The lowest energy per electron in the attractive Hubbard model on the Laves graph

Spin-½ electrons move on an infinite three-dimensional lattice with sites A, B, C and D in each cell. Each cell's bonds, with the far end's cell offset in brackets, are A–B, A–C, A–D, B–C(1,0,0), C–D(0,1,0), D–B(0,0,1). Each site has three bonds.

  H = −Σ_bonds t T_ij + Σ_sites U d_i,

with T_ij = Σ_σ (c†_iσ c_jσ + h.c.), n_i = n_i↑ + n_i↓ and d_i = n_i↑ n_i↓. Here t = 1 and U = −3. What is the least x = x_c for which H + xN ≥ 0 at every electron number N? Then −x_c is the infimum of the energy per electron.

Bounds are rounded outwards (lower ones down, upper ones up), and Lanczos's values of Δ up; a tiny safety margin can shift even round values. Percentages come from the printed bounds.

A lower bound on x_c. A pair of energy Δ shows that x_c ≥ −Δ/2. At wave vector k the one-electron levels solve ε⁴ − 6ε² + (2 cos k₁ + 2 cos k₂ + 2 cos k₃ + 2 cos(k₁ + k₂ + k₃))ε + 3 − 2 cos(k₁ + k₂) − 2 cos(k₁ + k₃) − 2 cos(k₂ + k₃) = 0. Apply c†_A↑ c†_A↓ + c†_B↑ c†_B↓ + c†_C↑ c†_C↓ + c†_D↑ c†_D↓, summed over the cells R with phase exp(ik·R) at k = (0, 0, 0), to the empty lattice. Lanczos's recursion from this state has the diagonal elements −3, 0, 0, 0, 0 and squared couplings 12, 8, 8, 8. Two vectors give Δ = −1.5 − √(2.25 + 12) ≤ −5.2749, and further ones −5.7517, −5.8994 and −5.9555.
A larger basis has every configuration, up to translation, that H reaches in a few steps from a pair within one site. With 88 of them, the lowest Δ is about −5.899 at k = (0, 0, 0), −5.802 at (0, 0, π/2), −5.638 at (0, 0, π), −5.701 at (π/2, π/2, −π/2), −5.555 at (2π/3, 2π/3, 2π/3), −5.520 at (π, π, π/2) and −5.183 at (π, π, π). At k = (0, 0, 0) the proved bounds are:
steps | configurations | x_c is at least
1 | 16 | 2.6374
2 | 40 | 2.8758
3 | 88 | 2.9497
4 | 184 | 2.9777
6 | 516 | 3.0153
7 | 792 | 3.0217
One electron at k = (0, 0, 0) has energy at most −3.0000, so x_c ≥ 3, which is no better.

An upper bound. Spread the terms of one cell of H + xN over equivalent places in a cluster operator h. The whole is then a positive sum of symmetric copies of h, so if the empty state is lowest in each, it is an exact ground state. The table has the least x for which this was proved, with each type of term's total shared equally and with the shares optimized. All sites are equivalent. Sites are named by position, so B100 is site B of cell (1,0,0).
row | sites | bonds | equal weights | optimized | excess over 3.0217 | seconds
(a) | A000 B000 | 1 | 3.843 | 3.843 | 27% | <0.1
(b) | A000 B000 C000 | 2 | 3.866 | 3.622 | 20% | <0.1
(c) | A000 B000 C000 D000 | 3 | 4.081 | 3.501 | 16% | <0.1
(d) | A000 B000 C000 D000 B001 | 4 | 4.017 | 3.433 | 14% | 0.2
(e) | B000 A100 B100 C100 D100 D110 | 5 | 4.104 | 3.384 | 12% | 0.2
(f) | A000 B000 C000 D000 B001 D010 C100 | 6 | 3.980 | 3.358 | 11% | 0.8
(g) | A000 B000 A100 C100 A110 D110 B111 | 6 | 4.067 | 3.351 | 11% | 1
(h) | B010 C100 A110 B110 C110 D110 B111 D120 | 7 | 4.101 | 3.325 | 10% | 4

Row (a), with sites numbered from 1 as listed, has bonds 12. At x = 3.85, take
  h = −6 T_12 − 12(d_1 + d_2)/2 + 15.4(n_1 + n_2)/2.
With 1, 2, … electrons the lowest levels are all positive: about 1.70, 0.03, 11.10, 18.80. So x_c ≤ 3.85. The table's 3.843 has a separate certificate, not shown, with less rounded coefficients.

Row (b) has bonds 12 13. At x = 3.63, take
  h = −6(T_12 + T_13)/2 − 8.485 d_1 − 3.515(d_2 + d_3)/2 + 8.497 n_1 + 6.023(n_2 + n_3)/2.
The levels are all positive: about 0.70, 0.02, 2.50, 4.02, 12.12, 17.04. So x_c ≤ 3.63. The table's 3.622 has a separate certificate.

Row (d) has bonds 12 13 14 45. At x = 3.44, take
  h = −3.345(T_12 + T_13)/2 − 2.197 T_14 − 0.458 T_45 − 7.063 d_1 − 2.628(d_2 + d_3)/2 − 2.678 d_4 + 0.369 d_5 + 7.103 n_1 + 3.468(n_2 + n_3)/2 + 3.067 n_4 + 0.122 n_5.
The levels are all positive: about 0.006, 0.01, 0.18, 0.60, 1.96, 2.60, 4.51, 5.44, 12.05, 15.52. So x_c ≤ 3.44. The table's 3.433 has a separate certificate.

Row (e) has bonds 14 23 24 25 46. At x = 3.39, take
  h = −3.766(T_14 + T_23 + T_25 + T_46)/4 − 2.234 T_24 − 2.324(d_1 + d_3 + d_5 + d_6)/4 − 9.676(d_2 + d_4)/2 + 3.52(n_1 + n_3 + n_5 + n_6)/4 + 10.04(n_2 + n_4)/2.
The levels are all positive: about 0.20, 0.009, 0.49, 0.73, 1.43, 1.78, 2.48, 2.84, 5.24, 6.61, 12.06, 15.12. So x_c ≤ 3.39. The table's 3.384 has a separate certificate.

Row (h) is best, and equal weights reach only 3.843. Result: 3.0217 ≤ x_c ≤ 3.325. So no larger complex can lie more than 0.3033 per electron below the best of the trial states. The upper bound comes from row (h), by a separate certificate that is not shown.